Band bottom of a square array of quantum dots with plane group p4

A particle in the infinite continuum has H = −∇²/(4π²) + V. The cell is spanned by perpendicular vectors of length 1. With centres in fractional coordinates, V = −1 in squares of side 0.2 (parallel to the axes) centred at (0.15, 0.7), (0.3, 0.15), (0.7, 0.85) and (0.85, 0.3); V = −1 in a square of side 0.14 (parallel to the axes) centred at (1/2, 1/2); and V = 0 elsewhere. Bound its least energy E₀.

Bounds are rounded outwards (lower ones down, upper ones up), and each term in a sum's upper bound is rounded up. Percentage widths come from the printed numbers.

The squares fill f = 4×0.2² ≈ 0.1600 and 0.14² ≈ 0.01960 of the cell. So ⟨V⟩ ≈ −0.17960, its variance is σ² ≈ 0.14734, and −1 ≤ E₀ ≤ −0.1796. Wave vectors are listed in the reciprocal basis, so exp(2πi G·r) is periodic for integers G = (h, j), and |G|² = h² + j². The ground state is periodic, and every wave but the constant has kinetic energy t = |G|² ≥ 1. Temple's bound is ⟨V⟩ − σ²/(1 − 1 − ⟨V⟩) ≥ −1.000, no better than min V. Capping all those t at 1 lowers H to 1 + V minus the projector on the constant. So E is a lower bound if 1 + V − E is positive, with harmonic mean at least 1. At E = −0.4238 that mean is 1/(0.16/0.4238 + 0.0196/0.4238 + 0.8204/1.4238) ≈ 1.00001.

The Fourier coefficients are V(G) = Σ V f F S, where F is the product of sin x/x at x = π × side × each Cartesian component of G, and S is the mean of exp(−2πi G·r) over the centres. Let w sum |V(G)|² over a set of equivalent G, so that by Parseval the w total σ². Off the constant, H ≥ t − 1, so by the Schur complement any E below 0 with Σ w/(t − 1 − E) ≤ ⟨V⟩ − E is a lower bound. Try E = −0.2047, with F and w calculated from unrounded values:

G | count | t | F | S | w | w/(t − 0.7953) ≤
(1, 0) | 4 | 1 | 0.935, 0.968 | 0.139, −1 | 1.43×10⁻⁵ | 0.00007
(1, 1) | 4 | 2 | 0.875, 0.937 | −0.182, 1 | 0.000200 | 0.00017
(2, 0) | 4 | 4 | 0.757, 0.876 | −0.559, 1 | 0.01021 | 0.00319
(2, 1) | 4 | 5 | 0.708, 0.848 | 0.5, −1 | 0.00641 | 0.00153
(1, 2) | 4 | 5 | 0.708, 0.848 | −0.880, −1 | 0.05411 | 0.01287
(2, 2) | 4 | 8 | 0.573, 0.767 | 0.25, 1 | 0.00576 | 0.00080
(3, 0) | 4 | 9 | 0.505, 0.734 | −0.071, −1 | 0.00162 | 0.00020
(3, 1) | 4 | 10 | 0.472, 0.711 | 0.769, 1 | 0.02076 | 0.00226
(1, 3) | 4 | 10 | 0.472, 0.711 | 0, 1 | 0.000776 | 0.00009

The remaining 0.0475, or 32% of σ², has t ≥ 13 and adds at most 0.00390. The total, 0.02508, is under ⟨V⟩ − E ≥ 0.02509, so E₀ ≥ −0.2047, which beats −0.4238.

Now keep all waves below t = Λ, and write [g] for a function's matrix in them. Schur's bound subtracts ([V²] − [V]²)/(Λ − 1 − E) from [V]. Capping the kinetic energy at Λ replaces [V] by [1/(Λ + V − E)]⁻¹ − Λ + E, since a positive g is at least [1/g]⁻¹. Either way, E is a lower bound if t plus that matrix has no eigenvalue below E.

waves | Λ | Ritz (upper) | Schur | capped | width/(⟨V⟩ − E₀) | time
1 | 1 | −0.17 | −0.49 | −0.43 | 1264% | 4 ms
9 | 4 | −0.179 | −0.226 | −0.223 | 214% | 5 ms
21 | 8 | −0.195 | −0.208 | −0.207 | 58% | 6 ms
69 | 25 | −0.1996 | −0.2014 | −0.2014 | 8.8% | 14 ms
193 | 64 | −0.20003 | −0.20048 | −0.20048 | 2.2% | 62 ms
593 | 193 | −0.200170 | −0.200248 | −0.200248 | 0.38% | 0.7 s

So −0.200248 ≤ E₀ ≤ −0.200170. The table's percentages take ⟨V⟩ − E₀ as 0.02057. From 69 waves on, the width falls about as Λ^−1.5. The Ritz state has kinetic energy 0.022, and 20% and 2.1% of its weight in the two sets of squares, which fill 16% and 2.0%.

Second-order perturbation theory has Σw/t ≈ 0.00001 + 0.00010 + 0.00255 + 0.00128 + 0.01082 + 0.00072 + 0.00018 + 0.00208 + 0.00008, plus at most 0.00366. Its energy, in [−0.2011, −0.1974], isn't placed on either side of E₀ by these bounds.

At other strengths:

V scaled by | ⟨V⟩ | capped, one wave | E₀ from 193 waves
−1 | 0.1796 | 0.0942 | [0.16202, 0.16237]
0.25 | −0.0449 | −0.0558 | [−0.04613, −0.04609]
1 | −0.1796 | −0.4238 | [−0.20048, −0.20003]
4 | −0.7184 | −3.2230 | [−1.1457, −1.1359]